A Landau-level droplet of eight bosons at L = 36 with contact repulsion: bounds from smaller clusters

Eight bosons in the plane are restricted to one Landau level, with orbitals of angular momentum 0, 1, 2, … and total angular momentum L = 36, which leaves 5,812 states. A pair of relative angular momentum m (even) has the energy V_m = 1 at m = 0 and 0 beyond. Bound the least interaction energy E.

Bounds are rounded outwards (lower ones down, upper ones up). Gaps come from the printed numbers.

The energy is Σ V_m n_m, where n_m ≥ 0 is the mean number of pairs with that m, so conditions on the n_m bound it from below. The m of the 28 pairs sum to 8/2 times the part of L that isn't in the centre of mass, so Σ m n_m ≤ 8·36/2 = 144, a mean m ≤ 36/7. That allows n₂ = 28, so it gives only E ≥ 0.

The guiding-centre structure factor at wave number √x is a mean square. Averaged over directions, that says S(x) = 4 exp(x/2) + Σ n_m L_m(x) ≥ 0, with Laguerre's L_m. With the first term rounded up, that optimum has S(1.5) ≈ 8.47 + 28·(−0.875) ≈ −16.0. Imposing it at 19 points up to x = 5 moves the optimum to n₂ ≈ 15.41, n₆ ≈ 2.31, n₈ ≈ 8.24, n₁₆ ≈ 1.72 and n₁₈ ≈ 0.326, and gains nothing.

Clusters give another bound. Let e_k(M) be the least energy of k particles with angular momentum M. Any k of the eight have the same energy per pair as the whole, and a mean internal M ≤ 36(k − 1)/7, so the lower convex hull of e_k over all M ≤ 36 bounds that energy. Only M near the mean are listed, but the hull also takes in the others, bounded by diagonalization or by the hull for k − 1.
k = 3, mean M ≤ 72/7: the bound on e₃(6) is already 0, so there is no gain.
k = 4, mean M ≤ 108/7: the bound on e₄(12) is already 0, so there is no gain.
k = 5, mean M ≤ 144/7: the bound on e₅(20) is already 0, so there is no gain.
k = 6, mean M ≤ 180/7: for M = 21 to 30, e₆ ≥ 1.1409, 1.1409, 1.1409, 0.6185, 0.6185, 0.6185, 0.6185, 0.6185, 0.6185, 0. The hull rests on M = 24 and 30, so E ≥ (28/15)·[(5/7)·0.6185 + (2/7)·0] ≥ 0.82.

From above, the best single configuration, in the orbitals 1⁴ 8⁴ (exponents are occupations), has n₀, n₂, …, n₁₄ ≈ 4.74, 9.88, 1.38, 5.71, 3.51, 0.46, 0.51, 0.63 and, from all its unrounded n_m, E ≤ 4.75. Diagonalization gives 1.98, 10.48, 3.79, 4.52, 2.75, 1.74, 1.31, 0.87 and E ≤ 1.99, with one unit of L in the centre of mass.
bound | largest matrix | E ≥ | gap/1.99 | time
pairs | 1 | 0.00 | 100% | –
pairs and S(x) | 1 | 0.00 | 100% | 10 ms
k = 3 | 27 | 0.00 | 100% | 10 ms
k = 4 | 108 | 0.00 | 100% | 20 ms
k = 5 | 377 | 0.00 | 100% | 0.1 s
k = 6 | 1206 | 0.82 | 59% | 2 s

For L = 33 to 38, the best of these methods, rerun at each L, put E in [1.25, 2.45], [1.09, 2.45], [0.96, 1.99], [0.82, 1.99], [0.68, 1.99], [0.54, 1.71].